Lower bounds from smaller clusters, for a biexciton with hole masses 10 and 1 and electron mass 1

Four point charges move in continuous three-dimensional space, with H = Σ pᵢ²/2mᵢ + Σᵢ<ⱼ qᵢqⱼ/rᵢⱼ and ħ = 1. Particles 1 to 4 have charges +1, +1, −1, −1 and masses 10, 1, 1, 1. E is the bottom of the spectrum, at zero total momentum, with identical particles symmetric in space. Labels such as 13 name groups of particles. Bound E by splitting H.

Bounds are rounded outwards (lower ones down, upper ones up). Gaps, and percentages of them, come from the printed numbers.

If H is split into pieces, E is at least the sum of their ground energies. An attraction −g/r with kinetic energy νk²/2, where the momentum k is conjugate to the separation, has the ground energy −g²/(2ν). An isolated pair has ν = 1/mᵢ + 1/mⱼ:
attracting pairs | g | ν | energy alone
13, 14 | 1 | 1.1 | −5/11
23, 24 | 1 | 2 | −0.25

Drop the repulsions (12, 34) and divide each particle's kinetic energy equally among its attractions. Rounded down, the pairs get ν₁₃ = ν₁₄ = 0.55; ν₂₃ = ν₂₄ = 1, so E ≥ −½[2 × 1/0.55 + 2 × 1/1] ≥ −2.8182. Better, particle 1 gives 0.5 to 13 and 0.5 to 14; 2 gives 0.5 to 23 and 0.5 to 24; 3 gives 0.72 to 13 and 0.28 to 23; 4 gives 0.72 to 14 and 0.28 to 24. Then ν₁₃ = ν₁₄ = 0.77; ν₂₃ = ν₂₄ = 0.78, and E ≥ −½[2 × 1/0.77 + 2 × 1/0.78] ≥ −2.5808.

At zero total momentum p₁ can be eliminated, and any combination Σcₙpₙ with cⱼ − cᵢ = 1 (and c₁ = 0) is conjugate to the separation of i and j. A semidefinite program picks
k₁₃ = 0.306p₂ + p₃ + 0.111p₄, ν₁₃ = 0.898
k₁₄ = 0.306p₂ + 0.111p₃ + p₄, ν₁₄ = 0.898
k₂₃ = −0.619p₂ + 0.381p₃ − 0.107p₄, ν₂₃ = 1.213
k₂₄ = −0.619p₂ − 0.107p₃ + 0.381p₄, ν₂₄ = 1.213
To three decimals, Σνk² is 1.098p₂² + 1.099p₃² + 1.099p₄² + 0.199p₂·p₃ + 0.199p₂·p₄ + 0.201p₃·p₄, and twice the kinetic energy is 1.1p₂² + 1.1p₃² + 1.1p₄² + 0.2p₂·p₃ + 0.2p₂·p₄ + 0.2p₃·p₄. Unrounded, the latter minus the former is positive semidefinite. So E ≥ −½[2 × 1/0.898 + 2 × 1/1.213] ≥ −1.9380.

A triple can also keep part of a repulsion. Each takes a positive part of the kinetic form, which fixes its three ν (rounded here, with their shares of the isolated values; the rest of each is spent in triples that lack that pair). Its energy is at least inf (hφ)/φ for its Hamiltonian h and any φ > 0 (Barta). Here log φ is a polynomial of 255 terms in compactified distances, and Bernstein expansions verify the infimum. With optimized shares:
134: potential −0.62/r₁₃ − 0.62/r₁₄ + 0.66/r₃₄, with ν₁₃ = 0.5907 (54%), ν₁₄ = 0.5907 (54%), ν₃₄ = 0.6865 (34%). Its pair 13 alone would have −0.3254, and the triple is above −0.33128.
234: potential −0.36/r₂₃ − 0.36/r₂₄ + 0.34/r₃₄, with ν₂₃ = 0.6720 (34%), ν₂₄ = 0.6720 (34%), ν₃₄ = 0.0240 (1.2%). Its pair 23 alone would have −0.09643, and the triple is above −0.11638.
123 (and likewise 124): potential −0.38/r₁₃ − 0.64/r₂₃ + 0.5/r₁₂, with ν₁₃ = 0.4848 (44%), ν₂₃ = 1.0482 (52%), ν₁₂ = 0.1555 (14%). Its pair 23 alone would have −0.1954, and the triple is above −0.19692.
So E ≥ −0.33128 − 0.11638 − 2 × 0.19692 ≥ −0.8415.

Alternatively, keep all six forces. At each distance R of its nuclei, a hydrogen molecule's electrons lie above the clamped curve W(R), which includes 1/R and is bounded below separately. Let −ε(s) be the resulting lower bound on the nuclear motion sk²/2 + W, so that ε(0) = 1.1746. Let 3 and 4 play the molecule's electrons, with an inverse mass of at least a = 1, and keep only the relative motion of 1 and 2, whose inverse masses, rounded down, add up to ν = 1.1. Scaling gives s = ν/a ≥ 1.1, and E ≥ −ε/a = −1.0118/1 ≥ −1.0118. Better, give a share θ of the whole potential to this molecule, with a = 0.998, and the rest to a second, of opposite charges, in which 1 and 2 play the electrons, with inverse mass b = 0.1. What is left lets the nuclei vibrate with s = (1.1 − 2b)/a ≥ 0.9 and (2 − 2a)/b ≥ 0.04. So E ≥ −1.0118θ²/a − 1.1181(1 − θ)²/b, whose maximum, near θ = 0.917, is at least −0.9296. The value ε = 1.0118 isn't set by the well, but is all that is proved about W beyond R = 170.

From above, 200 correlated Gaussians give E ≤ −0.7360, in ball arithmetic. Relative to that energy:
pieces | E ≥ | gap | seconds
pairs, equal shares | −2.8182 | 283% | –
pairs, tuned shares | −2.5808 | 251% | –
pairs, mixed momenta | −1.9380 | 163% | 0.03
triples | −0.8415 | 14% | 60
one hydrogen molecule | −1.0118 | 37% | –
two hydrogen molecules | −0.9296 | 26% | –
Thus −0.8415 ≤ E ≤ −0.7360, from the row for triples. Triples close 91% of the gap that pairs leave.

The rest is uncertified. The triples' own trial energies add up to −0.8349, so up to about 6.3% of their gap comes from bounding them, and the rest from the splitting. With the repulsions dropped, the best triples would give about −1.87. In the Gaussian state the repulsion is 0.322 (12) and 0.335 (34), or 55% of the pairs' gap of 1.2020. Each triple's mean in that state exceeds its bound. The last column is the loss, relative to |E|, of the best splitting without that triple and its copies.
triple | mean | excess, over all copies | loss without it
134 | −0.30352 | 0.02776 | 27%
234 | −0.08614 | 0.03024 | 14%
123 (×2) | −0.17318 | 0.04748 | 63%

The relaxations' optimal ⟨1/r⟩, beside the Gaussian state's:
pairs | coupling | pairs' optimum | triples' optimum | Gaussians
12 | +1 | dropped | 0.29 | 0.322
13, 14 | −1 | 1.11 | 0.67 | 0.657
23, 24 | −1 | 0.824 | 0.44 | 0.408
34 | +1 | dropped | 0.26 | 0.335